An exciton in a polarizable monolayer

The Rytova–Keldysh attraction with screening length r₀ = 0.5 is v = ∫₀^∞ e^(−t) dt/√(r² + 0.25t²). In excitonic units the relative motion in the continuum plane has H = −½∇² + V, with V = −v. Enclose E, the second level with angular momentum m = 2.

Bounds are rounded outwards (lower ones down, upper ones up), and coefficients so as to lower each tangent and raise the parabola. Gaps and percentages come from the printed numbers.

On radial functions, with measure r dr, H = −½(d²/dr² + (1/r)d/dr) + 2/r² + V. Near 0, v ≈ 2 ln(0.5615/r) + 4r, and far out v ≈ 1/r − 0.25/r³. Since V ≥ −1/r, the Coulomb level with one node, n = 7/2, gives E ≥ −1²/(2·3.5²) = −2/49. V is convex in 1/r, so it lies above its tangent at r = 12, −0.00029 − 0.995/r. Hence E ≥ −0.00029 − 0.995²/(2·3.5²) ≥ −0.0407. V is concave in r², so it lies below the parabola −0.05996 + 0.00003197r² that touches at r = 25. Its frequency is ω = √0.00006394, so E ≤ −0.05996 + 5ω ≤ −0.01997.

Some values, each from the unrounded v:
r | r·v | V | tangent | parabola
0.5 | 0.755 | −1.51 | −1.99 | −0.0600
2 | 0.955 | −0.477 | −0.498 | −0.0598
4 | 0.986 | −0.247 | −0.249 | −0.0594
8 | 0.996 | −0.125 | −0.125 | −0.0579
10 | 0.998 | −0.0998 | −0.0998 | −0.0568
20 | 0.999 | −0.0500 | −0.0500 | −0.0472
30 | 1.00 | −0.0333 | −0.0335 | −0.0312
40 | 1.00 | −0.0250 | −0.0252 | −0.00881
80 | 1.00 | −0.0125 | −0.0127 | 0.145

Temple's E ≥ ⟨H⟩ − variance/(ρ − ⟨H⟩) needs a floor ρ under all but two levels of m = 2. The tangent at r = 20, with n = 9/2, gives −0.00007 − 0.9982²/(2·4.5²) ≥ −0.02468. That is used as ρ.

Lehmann's and Ritz's bounds from r² (1 + αr)exp(−αr), with a geometric sequence of α chosen afresh in each row. The moments (uncertified) are Ritz's, and the variance is that of the mixture with the highest Temple bound. Gaps are relative to the binding at the best upper bound.
functions | first α | ratio | ⟨r⟩ | ⟨v⟩ | variance | lower | upper | gap/binding | seconds, given the α
2 | 0.2 | 3 | 18.9 | 0.0737 | 4.2e-5 | −0.0423 | −0.0393 | 0.075 | 0.01
3 | 0.24 | 2 | 17.5 | 0.0766 | 4.4e-6 | −0.04044 | −0.04015 | 0.0072 | 0.01
4 | 0.3 | 1.5 | 15.8 | 0.0841 | 8.4e-6 | −0.04050 | −0.04001 | 0.012 | 0.01
6 | 0.06 | 2 | 17.0 | 0.0786 | 1.7e-6 | −0.040245 | −0.040212 | 8.2e-4 | 0.02
9 | 0.08 | 1.5 | 16.8 | 0.0795 | 5.9e-8 | −0.0402346 | −0.0402315 | 7.7e-5 | 0.02
13 | 0.2 | 1.3 | 16.8 | 0.0795 | 2.7e-9 | −0.04023170 | −0.04023158 | 3.0e-6 | 0.03
18 | 0.1 | 1.3 | 16.8 | 0.0795 | 2.6e-11 | −0.0402316099 | −0.0402316084 | 3.7e-8 | 0.04

So −0.0402316099 ≤ E ≤ −0.0402316084. Half of the variance comes from r < 6.7 with two functions, and from r < 35 with 18. Relative to the binding energy, the earlier lower bounds fall short of the best upper one by 1.5% (Coulomb) and 1.2% (tangent). With reduced mass 0.2 and mean permittivity 6, the units are 1.59 nm and 151 meV, and the binding is about 6.07 meV.

Varying r₀:
r₀ | tangent | parabola | lower | upper
0.175 | −0.04081 | −0.01998 | −0.040728 | −0.040727
0.35 | −0.04076 | −0.01998 | −0.040499 | −0.040498
0.5 | −0.0407 | −0.01997 | −0.040232 | −0.040231
0.7 | −0.04057 | −0.01996 | −0.039818 | −0.039817
1.4 | −0.03991 | −0.01985 | −0.038195 | −0.038193